A particle in a convex quadrilateral

The vertices are A(0, 0), B(3, 0), C(9, 3) and D(7, 5). Bound the lowest eigenvalue λ of the continuum −∇² with hard walls.

Bounds are rounded outwards (lower ones down, upper ones up), and mean energies are rounded up. Gaps and errors come from the printed bounds.

Each side has a linear function d that vanishes on it, and a point's distance from it is d/|∇d|.

side | function | length | value at (13/2, 3) | length/distance
AB | d₁ = y | 3 | 3 | 1
BC | d₂ = 2y + 3 − x | 3√5 | 5/2 | 6
CD | d₃ = 12 − x − y | 2√2 | 5/2 | 8/5
DA | d₄ = 5x − 7y | √74 | 23/2 | 148/23

The area is S = 16.5, the perimeter P = 21.139, and the last column adds up to Q = 15.035. As 4d₂ + d₃ + d₄ = 24, the inradius is R ≤ 24/(4√5 + √2 + √74) ≤ 1.266. With j = 2.4048255… the first zero of J₀, the classical inequalities for convex regions give:

name | inequality | bound
Hersch | λ ≥ (π/2R)² | 1.539
Makai | λ ≥ (πP/4S)² | 1.012
Faber–Krahn | λ ≥ πj²/S | 1.101
Pólya–Szegő | λ ≤ j²Q/2S | 2.635
Pólya | λ ≤ (πP/2S)² | 4.050

Next, |∇ψ|² = (7/9)(∂yψ)² + (2/27)(3∂xψ − ∂yψ)² + (1/27)(3∂xψ + 2∂yψ)². The longest chords in these directions are 3×(0, 1) (between D and (7, 2)), (12/11)×(3, −1) (between C and (63/11, 45/11)) and (12/5)×(3, 2) (between A and (36/5, 24/5)). On a chord t×v, the squared derivative along v costs at least π²/t², so λ ≥ π²(7/81 + 121/1944 + 25/3888) ≥ 1.530.

Barta's bound is the infimum of −∇²φ/φ for a positive φ. With φ = d₂ d₃^0.6 d₄^0.9 that ratio is

0.48/d₃² + 6.66/d₄² + 1.2/(d₂d₃) + 34.2/(d₂d₄) − 2.16/(d₃d₄).

Exact Bernstein coefficients on 13 triangles show it to be at least 1.4. At (6.5, 3.2), where d = (3.2, 2.9, 2.3, 10.1), it is 1.411. This bound is below Hersch's.

Crouzeix–Raviart elements prove λ₂ ≥ 2.94, so Temple's bound is mean − variance/(2.94 − mean). The trial states are d₁d₂d₃d₄ times a polynomial. The mean energy and variance below belong to the polynomial that is best for Temple, and Rayleigh's upper bound has its own.

degree | terms | mean | variance | Temple | Rayleigh | gap/Rayleigh | time
0 | 1 | 2.441 | 3.83 | no bound | 2.441 | – | 4 ms
1 | 3 | 2.173 | 0.511 | 1.506 | 2.169 | 31% | 4 ms
2 | 6 | 2.172 | 0.379 | 1.678 | 2.157 | 22% | 5 ms
4 | 15 | 2.14915 | 0.0302 | 2.110 | 2.130 | 0.94% | 9 ms
6 | 28 | 2.1533 | 0.02283 | 2.1242 | 2.1291 | 0.23% | 20 ms
8 | 45 | 2.1521 | 0.02046 | 2.1261 | 2.129047 | 0.14% | 20 ms

Lehmann–Goerisch with 551 quintic finite-element functions gives 2.128996 ≤ λ ≤ 2.128998. Measured from the latter, Temple's error at degree 8 is about 59 times Rayleigh's. At B, with 153.4°, ψ grows as r^1.17, but these polynomials as r².